An exciton in a polarizable monolayer in a magnetic field

The Rytova–Keldysh attraction with screening length r₀ = 2 is v = ∫₀^∞ e^(−t) dt/√(r² + 4t²). In excitonic units the relative motion in the continuum plane has H = −½∇² + V, with V = −v + 0.0000125r² for equal masses and zero pseudomomentum in a field B = 0.01. Enclose E, the lowest level with angular momentum m = 3.

Bounds are rounded outwards (lower ones down, upper ones up), and coefficients so as to lower each tangent and raise the parabola. Gaps and percentages come from the printed numbers.

On radial functions, with measure r dr, H = −½(d²/dr² + (1/r)d/dr) + 4.5/r² + V. Near 0, v ≈ 0.5 ln(2.246/r) + 0.25r, and far out v ≈ 1/r − 4/r³. Since V ≥ −1/r, the Coulomb level with no nodes, n = 7/2, gives E ≥ −1²/(2·3.5²) = −2/49. V is convex in 1/r, so it lies above its tangent at r = 12, 0.00206 − 0.98/r. Hence E ≥ 0.00206 − 0.98²/(2·3.5²) ≥ −0.03714. V is concave in r², so it lies below the parabola −0.0916 + 0.0001298r² that touches at r = 16. Its frequency is ω = √0.0002596, so E ≤ −0.0916 + 4ω ≤ −0.0271.

The positive function ψ = r³ (r + 11)^(1.43) exp(−0.34r) has
  Hψ/ψ = V − 0.0578 + 0.735/r + 0.9412/(r + 11) − 0.30745/(r + 11)².
Interval arithmetic shows that this exceeds −0.036 everywhere, so by Barta's theorem E does too.
Some values, each from the unrounded v:
r | r·v | V | tangent | parabola | Hψ/ψ
0.4 | 0.379 | −0.949 | −2.45 | −0.0916 | 0.911
1 | 0.592 | −0.592 | −0.978 | −0.0915 | 0.161
3 | 0.835 | −0.278 | −0.325 | −0.0904 | −0.0253
7 | 0.945 | −0.134 | −0.138 | −0.0852 | −0.0358
10 | 0.968 | −0.0956 | −0.0959 | −0.0786 | −0.0358
20 | 0.991 | −0.0445 | −0.0469 | −0.0397 | −0.0355
30 | 0.996 | −0.0219 | −0.0306 | 0.0252 | −0.0325
70 | 0.999 | 0.0470 | −0.0119 | 0.544 | 0.0112

Temple's E ≥ ⟨H⟩ − variance/(ρ − ⟨H⟩) needs a floor ρ under all but one level of m = 3. The tangent at r = 18, with n = 9/2, gives 0.01099 − 1.114²/(2·4.5²) ≥ −0.01966. That is used as ρ. The trial φ = r³ (1 + 0.35r)exp(−0.35r) has Hφ = r³ (0.49 − 0.0214375r)exp(−0.35r) + Vφ, so ⟨H⟩ ≈ 0.04083 − 0.07910 + 0.00262 = −0.03565, the first term being kinetic, with variance 2.70e-6. Subtracting 2.70e-6/0.0160 gives E ≥ −0.03582.

Lehmann's and Ritz's bounds from r³ (1 + αr)exp(−αr), with a geometric sequence of α chosen afresh in each row. The moments (uncertified) are Ritz's, and the variance is that of the mixture with the highest Temple bound. Gaps are relative to the last ⟨v⟩.
functions | first α | ratio | ⟨r⟩ | ⟨v⟩ | variance | lower | upper | gap/⟨v⟩ | seconds, given the α
1 | 0.35 | – | 13.8 | 0.0791 | 2.7e-6 | −0.03582 | −0.03565 | 0.0022 | 0.007
2 | 0.33 | 1.5 | 14.1 | 0.0780 | 6.5e-7 | −0.035699 | −0.035658 | 5.2e-4 | 0.008
3 | 0.17 | 2 | 14.0 | 0.0783 | 5.8e-8 | −0.0356767 | −0.0356734 | 4.2e-5 | 0.009
5 | 0.2 | 1.3 | 13.9 | 0.0784 | 3.1e-8 | −0.0356760 | −0.0356739 | 2.7e-5 | 0.01
8 | 0.3 | 1.2 | 13.9 | 0.0784 | 3.4e-10 | −0.035674075 | −0.035674055 | 2.6e-7 | 0.02

So −0.035674075 ≤ E ≤ −0.035674055. Half of the variance comes from r < 4.3 with one function, and from r < 25 with 8. Relative to ⟨v⟩, the earlier lower bounds fall short of the best upper one by 6.6% (Coulomb), 1.9% (tangent) and 0.42% (Barta).

Varying B:
B | tangent | parabola | lower | upper
0.0035 | −0.03888 | −0.0299 | −0.038183 | −0.038182
0.007 | −0.03814 | −0.0287 | −0.037093 | −0.037092
0.01 | −0.03714 | −0.0271 | −0.035675 | −0.035674
0.014 | −0.03539 | −0.0245 | −0.033216 | −0.033214
0.028 | −0.0265 | −0.0117 | −0.021124 | −0.021121